SiH₃ torsion in vinylsilane: the A–E splitting

The SiH₃ group of vinylsilane (SMILES C=C[SiH3]) turns about its Si–C bond. In cm⁻¹, on 2π-periodic functions,

H = −4.49 d²/dφ² + V, V = 535(1 − cos 3φ)/2 + (1 − cos 6φ)/2.

V was fitted to MP2/def2-TZVPP energies along a relaxed scan, and F = 4.49 comes from the reduced moment of inertia; the rounded numbers define H.

H mixes the waves exp(imφ) only within a class of m modulo 3. Let E_A and E_E be the lowest levels for m ≡ 0 and m ≡ 1, and bound δ = E_E − E_A. All claims are about this model, not about experiment.

Bounds, including derived ones, are rounded outwards (lower ones down, upper ones up). Widths, ratios and the difference of two Ritz values come from the printed numbers.

With c = cos 3φ, V = 268.5 − 267.5c − c² ≥ 0. The positive function exp(bc) has local energy Hψ/ψ = V + 40.41(bc − b²(1 − c²)). At b = 1.7 that is 151.7151 − 198.803c + 115.7849c², least at c = 0.859, so by Barta's inequality both levels are at least 66.37.

In plane waves the diagonal is 4.49m² + 268, and m is coupled to m ± 3 by −133.75 and to m ± 6 by −0.25. For E_E keep the 5 waves m = −5, −2, 1, 4, 7, whose diagonal entries are 380.25, 285.96, 272.49, 339.84, 488.01. The lowest eigenvector of this block is about (0.252, 0.575, 0.657, 0.396, 0.129), and gives E_E ≤ 74.47.

Since V ≥ 0 and E_E ≤ 74.5, on the omitted waves H − E_E is at least the diagonal matrix 4.49m² − 74.5, which is 212.86 at m = −8, 374.5 at m = 10, 468.79 at m = −11 and 684.31 at m = 13, and larger beyond. Eliminating them (a Schur complement) therefore takes at most Σₘ H_am H_mb/(4.49m² − 74.5) from the block, as a matrix in a and b. The corners lose 133.75²/212.86 + 0.25²/468.79 = 84.042 at m = −5 and 133.75²/374.5 + 0.25²/684.31 = 47.768 at m = 7; the off-diagonal entries beside them lose 0.157 and 0.0893, and the diagonal loses 0.000294 at m = −2 and 0.000167 at m = 4. With 66.28 subtracted from its diagonal, the lowered block has the positive pivots 229.9, 141.7, 79.68, 48.26, 0.48. So E_E ≥ 66.28.

Keeping more waves of least |m| in each class gives:

waves | E_A | E_E | δ | width/final δ | time
1 | ≤ 268.0 | ≤ 272.5 | no bound | – | 1 ms
3 | [−78, 98] | [−1303, 101] | [−1401, 179] | 2700000 | 7 ms
5 | [68.58, 73.61] | [66.28, 74.47] | [−8, 6] | 24000 | 20 ms
7 | [71.06, 71.23] | [71.01, 71.30] | [−0.22, 0.24] | 770 | 30 ms
9 | [71.1158, 71.1184] | [71.1155, 71.1213] | [−0.0029, 0.0055] | 14 | 50 ms
11 | [71.116356, 71.116380] | [71.116944, 71.117005] | [0.000564, 0.000649] | 0.14 | 70 ms
13 | [71.11636013, 71.11636026] | [71.11695510, 71.11695547] | [0.00059484, 0.00059534] | 0.00084 | 100 ms
15 | [71.1163601526, 71.1163601530] | [71.1169551499, 71.1169551513] | [0.0005949969, 0.0005949987] | 3.0×10⁻⁶ | 100 ms

With 1 wave the omitted floor, 40.41 at |m| = 3, is not above the rounded upper bound 268, so E_A has no Schur bound. Barta's bound misses E_A by 4.7, or 7900 times δ, and the Schur bound overtakes it with 5 waves. The two levels' brackets separate with 11 waves. The difference of two Ritz values is no bound: with 9 waves it is 0.0029. For vinylsilane the splitting is 17.837 to 17.838 MHz, 0.000133 of the free rotor's value 4.49 cm⁻¹.

Changing one thing at a time:

change | waves | E_A | δ | lower end/0.0005949969
SiD₃ (F = 3.02) | 17 | [58.731, 58.732] | [2.233×10⁻⁵, 2.234×10⁻⁵] | 0.0375
SiT₃ (F = 2.52) | 19 | [53.795, 53.796] | [3.985×10⁻⁶, 3.986×10⁻⁶] | 0.00670
cos 6φ term dropped | 15 | [70.894, 70.895] | [0.000601188, 0.000601191] | 1.01
coefficient 535 lowered to 450 | 13 | [65.028, 65.029] | [0.001734, 0.001735] | 2.91
coefficient 535 raised to 620 | 15 | [76.736, 76.737] | [0.0002193, 0.0002194] | 0.369

Without the term in cos 6φ H is Mathieu's operator with q = 535/40.41 ≈ 13.2393. The deep-well formula 242.46·√(2/π)·q^(3/4)·exp(−4√q) gives 0.0006414, which is 1.07 times the certified 0.000601188.

Gaps and ratios use the printed bounds unless stated. Intermediate decimals and uncertified values are each rounded from full precision. The final splitting is the row with 15 waves.